Eleven spin-½ electrons on Haldane's sphere at 2l = 10 with V₁ repulsion, total spin 7/2

N = 11 spin-½ electrons share the 11 orbitals of one Landau level on a sphere, a finite shell with l = 5. That is the value 2l = N − 1 of the ferromagnetic ν = 1 state. With n_m the number of pairs of angular momentum 2l − m (spin triplets for odd m, singlets otherwise), and Haldane's pseudopotentials V_m as coefficients,
H = n₁.
Bound the lowest energy E with total spin S = 7/2.

After allowing for any numerical error, bounds are rounded outwards (lower ones down, upper ones up), and the certificate's constant down. Gaps come from the printed numbers.

The 11 numbers n_m ≥ 0 sum to 55, of which S(S + 1)/2 + 3N(N − 2)/8 = 45 are triplets. Spread evenly over the pair states they give 15.545, the mean energy of all 2,904 states with S = S_z = 7/2. The best S = 7/2 vector in 195 occupation states (60 ms) gives E ≤ 13.665. Gaps to the upper bound are given as shares of the 1.880 gained below that mean.

Minimizing ⟨H⟩ over mean n_m, under conditions that every state obeys, bounds E from below. The rank-k density multipole has the square G_k = 11 + 2 Σ R_k(m) n_m ≥ 0, where the 6j symbol in R_k(m) = 11(−1)^m{5 5 10−m; 5 5 k} makes it a polynomial in x = (10 − m)(11 − m)/60 − 1: R₁ = x, R₂ = (60 x² + x − 20)/39. The spin density gives G′_k = 33 + 2 (Σ_triplet − 3 Σ_singlet) R_k n_m ≥ 0.
The G_k with k ≤ 6 leave the bound at the trivial 0.
With G₁, …, G₈ alone, the minimum 3.746 has n₀ = 10, n₁ ≈ 3.746995, n₃ ≈ 18.00, n₅ ≈ 13.64 and n₇ ≈ 9.61, where R₈ ≈ 0.001, −0.008, −0.164, −0.423, 0.338 and G₁ = G₇ = G₈ = 0.
With G₁, …, G₁₀ alone, the minimum 5.921 has n₀ ≈ 8.69, n₁ ≈ 5.9218, n₃ ≈ 17.84, n₄ ≈ 1.31, n₅ ≈ 11.24, n₇ ≈ 7.00 and n₉ ≈ 3.00, where R₁₀ ≈ 3×10⁻⁶, −6×10⁻⁵, −0.004, 0.017, −0.058, −0.330, −0.833 and G₁ = G₇ = G₈ = G₉ = G₁₀ = 0.
Each row gives the bound, and the multipole that its minimum violates most (relative to its constant term), both from unrounded n_m.
conditions | E ≥ | gap | worst multipole | time
G_k, k ≤ 6 | 0.000 | 727% | G′₁ = −45 | 2 ms
G_k, k ≤ 8 | 3.746 | 528% | G′₁ = −45 | 3 ms
G_k, k ≤ 10 | 5.921 | 412% | G′₁ = −33 | 3 ms
all G_k, G′_k | 8.205 | 290% | all ≥ 0 | 7 ms

A rounded certificate for the full linear program subtracts
0.3911 G₁ + 0.2006 G₂ + 0.1038 G₆ + 0.2227 G₇ + 0.1156 G₈ + 0.1243 G′₁ + 0.036 G′₂ + 0.7269 (triplets − 45)
from H, leaving the constant 16.04880 and pair energies ≥ −0.14273. So E ≥ −55·0.14273 + 16.04880 ≥ 8.198. The best trial state's excess of 5.467 over that sits, by unrounded values, in G′₁ (46%), G′₂ (12%), G₇ (8%), n₆ (7%), G₁ (7%) and G₈ (6%), with the other 14% in smaller terms. The unrounded certificate, which isn't printed, proves the stronger 8.205.

For cubic O, O†O + OO† has no three-body part, so it constrains the n_m too. Its positivity for O = a†a†a† (T1: 25 blocks up to 4×4, 50 ms) gives 10.333 (gap 177%). Adding O = a†a†a (T2: 31 blocks up to 11×11, 0.1 s) gives 11.334 (gap 124%). In all, 11.334 ≤ E ≤ 13.665, with the lower bound from the run with T2, whose own certificate isn't printed.

The mean n_m for m ≤ 9 at each optimum, and the structure factor from all the unrounded n_m (uncertified):
m | x | spread evenly | linear program | + T1, T2 | best trial
0 | 0.83 | 3.18 | 5.63 | 3.66 | 2.90
1 | 0.50 | 15.55 | 8.21 | 11.33 | 13.66
2 | 0.20 | 2.58 | 0 | 2.32 | 2.50
3 | −0.07 | 12.27 | 19.53 | 16.59 | 14.43
4 | −0.30 | 1.97 | 3.37 | 2.27 | 2.08
5 | −0.50 | 9.00 | 10.48 | 9.02 | 8.96
6 | −0.67 | 1.36 | 0 | 0.81 | 1.56
7 | −0.80 | 5.73 | 4.51 | 5.12 | 5.48
8 | −0.90 | 0.76 | 0.72 | 0.74 | 0.77
9 | −0.97 | 2.45 | 2.28 | 2.93 | 2.46
G_k/11 for k = 1, …, 10, linear program: 0, 0, 1.50, 1.64, 0.27, 0, 0, 0, 0.18, 0.40.
+ T1, T2: 0.01, 0.09, 0.70, 1.17, 0.42, 0.18, 0.11, 0.17, 0.35, 0.29.
Best trial: 0.09, 0.14, 0.51, 0.65, 0.41, 0.25, 0.19, 0.27, 0.36, 0.36.

The same conditions, spin by spin:
S | E ≥ | E ≤
1/2 | 5.626 | 6.648
3/2 | 6.735 | 8.051
5/2 | 8.651 | 10.770
7/2 | 11.334 | 13.665
9/2 | 14.783 | 16.476
11/2 | 19.000 | 19.001
So the ground state has S = 1/2. A Zeeman term −B S_z forces S = 11/2 when B > 4.218, and can't when 0 ≤ B < 2.743.